Enclosing the natural occupation numbers of FBO

FBO is linear, in the order F–B–O along z. It has F–B = 1.29 Å and B–O = 1.21 Å. Ĥ is the Coulomb Hamiltonian of 16 electrons (6 more are frozen) in 11 orbitals: 4σ² 5σ² 6σ² 1π⁴ 7σ² 2π⁴ of Hartree–Fock (RHF) in cc-pVDZ, and the lowest 3 of the 4 virtual combinations closest to the STO-3G space. Its rounded integrals define a finite-basis problem, not the continuum one. Energies are in mEh, with totals counted from E(RHF) = −199.082 Eh. The Fock levels are 4σ −1704 (84% on F), 5σ −1337 (72% on O), 6σ −846 (86% on F), 1π −759 (89% on F), 7σ −633 (89% on O), 2π −518 (77% on O), 3π 309 (72% on B) and 8σ 364 (69% on B). Percentages are uncertified weights of orbitals on atoms and, below, of vectors in excitations i → a of the RHF determinant (only the largest are listed).

ψ is the lowest of 2377 ¹A₁ states (in C₂v), and n₁ ≥ … ≥ n₁₁ are the eigenvalues of its spin-summed one-electron density matrix. Given sharp floors L under its energy and β under the next level, bound them from the energies E and occupations of trial states φ: the normalized Møller–Plesset wavefunctions through a given order. Bounds are rounded outwards. Widths are taken from the printed bounds; other table entries, intermediate steps and diagnostics use unrounded values.

As an exception, sums of occupations come from their rounded bounds. The margin (±) from Weyl's inequality is rounded up.

The second ¹A₁ level (92% 2π → 3π), rounded down, is β = 319. A verified Cholesky factorization of Ĥ − β plus a rank-one term proves that only ψ lies below it (this step needs the whole matrix, and is not timed below). A converged Temple bound gives L ≈ −82.50041. By Eckart, the angle between φ and ψ has sin²θ ≤ (E − L)/(β − L). Half of any orbital's occupation is a probability, sin²α, and no measurement separates two states by more than their angle, so α moves by at most θ. By min–max this holds for each n_k.

Order 2 lies 3.6938 above L, so θ ≤ arcsin √(3.6938/401.500) ≈ 0.09607. Its n₉ = 0.0334 has α = 0.1295, so ψ's lies between 2 sin²(0.1295 − θ) and 2 sin²(0.1295 + θ), in [0.002, 0.101]. Its n₈ = 1.9712 has α = 1.4506, so ψ's lies between 2 sin²(1.4506 − θ) and 2 sin²(1.4506 + θ), in [1.907, 1.999]. Weyl's inequality with the trace distance gives only n₉ = 0.0334 ± 0.192, which does not even prove it positive. The last column divides by the uncertified true n₉ = 0.0424.
φ | dimension | ms to find φ | E − L | θ ≤ | true θ (uncertified) | n₈ of φ | of ψ | n₉ of φ | of ψ | width/n₉
RHF | 1 | <0.1 | 82.5 | 0.471 | 0.24 | 2 | [1.589, 2] | 0 | [0, 0.411] | 9.7
order 1 | 97 | 4 | 13.0 | 0.182 | 0.095 | 1.9767 | [1.837, 2] | 0.0276 | [0, 0.174] | 4.1
order 2 | 1281 | 8 | 3.69 | 0.0961 | 0.039 | 1.9712 | [1.907, 1.999] | 0.0334 | [0.002, 0.101] | 2.3
order 3 | 2377 | 12 | 1.83 | 0.0676 | 0.023 | 1.9637 | [1.919, 1.991] | 0.0421 | [0.012, 0.090] | 1.8
order 4 | 2377 | 16 | 1.19 | 0.0545 | 0.016 | 1.9649 | [1.930, 1.988] | 0.0409 | [0.015, 0.078] | 1.5
order 6 | 2377 | 23 | 0.700 | 0.0418 | 0.011 | 1.9642 | [1.938, 1.983] | 0.0419 | [0.021, 0.070] | 1.2
order 8 | 2377 | 31 | 0.502 | 0.0354 | 0.0087 | 1.9640 | [1.942, 1.981] | 0.0421 | [0.024, 0.065] | 0.97

With order 8's θ ≤ 0.0354:
occupation | φ's natural orbital | in φ | α | in ψ
n₁ | 82% 4σ | 1.9999 | 1.5623 | [1.9961, 2]
n₂ | 80% 5σ | 1.9992 | 1.5510 | [1.9939, 2]
n₃, n₄ | 99% 1π | 1.9945 | 1.5182 | [1.984, 2]
n₅ | 64% 6σ | 1.9891 | 1.4970 | [1.976, 1.998]
n₆ | 62% 7σ | 1.9871 | 1.4903 | [1.973, 1.996]
n₇, n₈ | 99% 2π | 1.9640 | 1.4362 | [1.942, 1.981]
n₉, n₁₀ | 100% 3π | 0.0421 | 0.1456 | [0.024, 0.065]
n₁₁ | 100% 8σ | 0.0236 | 0.1088 | [0.010, 0.042]

The weak occupations, from n₉ on, add up to [0.05, 0.18], while 16 less the others gives [0.04, 0.21]. Between 0.02 and 1.98, a common rule for choosing active orbitals, lie n₉ to n₁₀, and n₅, n₆, n₇, n₈ and n₁₁ remain undecided. Lowering L by 0.1 would widen n₉ to [0.022, 0.068], by 1 to [0.014, 0.085] and by 10 to [0, 0.182].

Varying B–O, with new orbitals, order 8 gives:
B–O | E − L | β − L | θ ≤ | n₈ of φ | of ψ | n₉ of φ | of ψ
1.10 Å | 0.136 | 479 | 0.0169 | 1.9689 (2π) | [1.960, 1.977] | 0.0365 (3π) | [0.028, 0.047]
1.21 Å | 0.502 | 402 | 0.0354 | 1.9640 (2π) | [1.942, 1.981] | 0.0421 (3π) | [0.024, 0.065]
1.40 Å | 41.2 | 301 | 0.379 | 1.9543 (2π) | [1.487, 2] | 0.0532 (3π) | [0, 0.534]
1.60 Å | – | – | no bound | – | – | – | –
1.90 Å | 146 | 157 | 1.30 | 1.8984 (7σ) | [0.005, 2] | 0.1012 (8σ) | [0, 1.995]